Weighted clusters for the spin-1/2 Heisenberg model on the hyperhoneycomb lattice, J = (1, 0.6)

Spins 1/2 sit on the infinite hyperhoneycomb lattice (the three-coordinated net (10,3)-b). Its 3D cell has four sites (A1 to A4), and A2(0,1,0) is A2 shifted by (0,1,0) cells. Each cell's six bonds form two symmetry classes:
class 1, J₁ = 1: A1–A4, A2–A3 (making dimers)
class 2, J₂ = 0.6: A1–A2, A1–A2(0,1,0), A3–A4(0,0,−1), A3–A4(1,0,−1) (making chains)
H = Σ J Sᵢ·Sⱼ counts each bond once, with ħ = 1. Bound the ground-state energy per site, e.

Bounds are rounded outwards (lower ones down, upper ones up), and a tiny safety margin can shift even round values. Unless stated otherwise, gaps and percentages come from the printed numbers.

Let c₁, c₂ be the means of ⟨S·S⟩ over each class. Then e = 0.5 c₁ + 0.6 c₂. Adding angular momenta shows c₁ + c₂ ≥ −1 on a two-arm star (A1, A2, A4) and c₁ + 2c₂ ≥ −5/4 on a three-arm star (A1, A2, A4, A2(0,1,0)). Multiplying by 0.4 and 0.1 and summing gives e ≥ −0.5250.

Any state bounds e from above. These repeat a unit along the given cell vectors, perhaps with commuting or disjoint gates on top, so that interval arithmetic can evaluate them on the infinite lattice.
optimized unit | repeated by | e ≤
four unentangled spins | (1,0,0) (0,1,0) (0,0,1) | −0.275 + 10⁻⁶
four spins with 6 commuting gates exp(−iθSᶻSᶻ), one a bond, in local axes | (1,0,0) (0,1,0) (0,0,1) | −0.3991
one 12-site cluster | (1,2,−1) (1,0,0) (0,1,1) | −0.3981
one 12-site cluster joined by three 4-site gates | (1,2,−1) (1,0,0) (0,1,1) | −0.4126

For Anderson's cluster bound, spread one cell's total couplings, 2 for c₁ and 2.4 for c₂, over the matching terms in a cluster, to make an operator W. Averaged over its symmetry copies, ⟨W⟩ = 4e in the ground state, so e ≥ λ/4 for its lowest eigenvalue λ. The weights can be tuned, and other terms added with weights that cancel over equivalent places, since neither changes that average. These are six of 43 clusters tried with tuned weights, each the best trade-off of bound and simplicity in its size range, except III, picked as a weaker contrast:
I, a class-2 bond with three of its four neighbours: A1, A2, A3, A4, A1(0,−1,0)
II, A1 with its three neighbours and four further sites: A1, A4, A2, A2(0,1,0), A3, A3(0,1,0), A3(0,0,1), A3(−1,0,1)
III, a class-1 bond with its four neighbours and four further sites: A1, A4, A2, A2(0,1,0), A3(0,0,1), A3(−1,0,1), A1(0,1,0), A1(0,−1,0), A4(1,0,0), A4(−1,0,0)
IV, a class-2 bond with its four neighbours and five further sites: A1, A2, A3, A4, A1(0,−1,0), A2(0,1,0), A3(0,1,0), A4(0,−1,0), A1(0,1,0), A3(0,0,1), A3(−1,0,1)
V, A1 with its three neighbours and eight further sites: A1, A4, A2, A2(0,1,0), A3, A3(0,1,0), A3(0,0,1), A3(−1,0,1), A1(0,1,0), A1(0,−1,0), A2(0,0,1), A2(−1,0,1)
VI, A1 with its three neighbours and twelve further sites: A1, A4, A2, A2(0,1,0), A3, A3(0,1,0), A3(0,0,1), A3(−1,0,1), A1(0,1,0), A1(0,−1,0), A4(0,1,0), A4(0,−1,0), A4(1,0,0), A4(−1,0,0), A2(0,0,1), A2(−1,0,1)

The table has certified lower bounds on e, with the number of free weights in brackets. The gap is from a row's best bound to the best trial state's energy, relative to that energy's magnitude, 0.4126.
cluster | sites | bonds by class | equal weights | tuned weights | added pair terms | added four-site terms | gap | seconds
I | 5 | 2+2 | −0.5005 | −0.4727 (2) | −0.4725 (4) | −0.4725 (5) | 15% | <0.1
II | 8 | 3+4 | −0.4897 | −0.4527 (2) | −0.4494 (5) | −0.4494 (11) | 8.9% | 0.2
III | 10 | 1+8 | −0.6081 | −0.4698 (1) | −0.4577 (2) | none free | 11% | 0.3
IV | 11 | 4+6 | −0.4752 | −0.4443 (7) | −0.4375 (30) | not run | 6.0% | 0.9
V | 12 | 5+6 | −0.4731 | −0.4418 (4) | −0.4374 (15) | −0.4367 (126) | 5.8% | 15
VI | 16 | 7+8 | −0.4695 | −0.4387 (6) | −0.4340 (31) | not run | 5.2% | 21
On VI, tuned weights close 54% of the gap from −0.4695 and added pair terms 8.3%. The 8 sites of II beat the 10 of III by 0.0083.

Number the sites of V from 1 to 12. Each row's terms share its weight evenly.
for | terms | equal weight | mean in a ground state of that W | tuned weight
c₁ | 1–2 | 0.4 | −0.492 | 1.27
c₁ | 3–5, 4–6 | 0.8 | −0.466 | 0.58
c₁ | 7–11, 8–12 | 0.8 | −0.663 | 0.15
c₂ | 1–3, 1–4 | 0.8 | −0.255 | 1.26
c₂ | 2–7, 2–8 | 0.8 | −0.270 | 0.84
c₂ | 3–10, 4–9 | 0.8 | −0.466 | 0.3
Equal weights let c₂ be −0.466 on 3–10 but −0.255 on the equivalent 1–3. Tuning gives these two terms the weights 0.15 and 0.63, and both means become −0.277 in a mixture of the tuned W's lowest states. For total Sᶻ = 0, 1, 2, 3, 4, W's lowest levels are −1.7671, −1.7671, −1.7277, −1.6671, −1.2762, and no other sector goes below the least of them. With these rounded weights, interval Cholesky factorization proves W ≥ −1.7672, so e ≥ −0.4418.

That optimum still tells apart operators that the lattice makes equivalent. Added terms equalize the sets (a) and (b) in turn, each the best of up to four tried, using six of the eleven further free weights.
set | added terms | mean just before its turn | weight
(a) | S·S on 1–5, 1–6 | 0.174 | 0
(a) | S·S on 1–7, 1–8 | 0.175 | −0.06
(a) | S·S on 2–3, 2–4 | 0.176 | 0.07
(a) | S·S on 2–11, 2–12 | 0.179 | −0.36
(a) | S·S on 5–10, 6–9 | 0.217 | 0.35
(b) | S·S on 1–9, 1–10 | 0.120 | −0.21
(b) | S·S on 3–4 | 0.132 | 0.03
(b) | S·S on 7–8 | 0.183 | 0.18
The six earlier weights are now 1.41, 0.54, 0.05, 1.27, 0.74, 0.39. With this rounding, W ≥ −1.7508, so e ≥ −0.4377, a gain of 0.0041. With unrounded weights, the two steps bring 61% and 39% of the gain. The table's −0.4374 comes from a separate certificate, with all 15 free weights tuned to seven decimals.

The best lower bound is the table's entry for VI with added pair terms, whose certificate isn't printed. So −0.4340 ≤ e ≤ −0.4126, which is 0.1376 to 0.1590 below the unentangled state's −0.275. Quantum Monte Carlo on 1024 sites at temperature 1/40 gives an uncertified −0.4185 ± 0.0001, 72% of the way from the lower bound to the upper.
uncertified mean | optimum of cluster VI | best trial state | difference × coefficient in e
c₁ | −0.5722 | −0.5921 | −0.0100
c₂ | −0.2464 | −0.1942 | 0.0313
The last column adds up to 0.0213, which differs from cluster VI's gap of 0.0214 owing to rounding.

Retuning cluster V, without added terms, at other values of J₂ gives these bounds, beside its uncertified means:
J₂ | e ≥ | c₁ | c₂
0 | −0.3751 | −0.75 | 0.00
0.2 | −0.3797 | −0.74 | −0.05
0.4 | −0.3988 | −0.68 | −0.15
0.8 | −0.5058 | −0.45 | −0.35
1 | −0.5806 | −0.38 | −0.39
1.4 | −0.7451 | −0.30 | −0.43
Used as a trial state at another J₂, the original ground state has energy e + (c₂)(J₂ − 0.6), which can't be below that row's bound. Since e ≤ −0.4126, J₂ = 1.4 gives c₂ ≥ (−0.7451 + 0.4126)/0.8 ≥ −0.416 and J₂ = 0.2 gives c₂ ≤ (−0.3797 + 0.4126)/(−0.4) ≤ −0.082.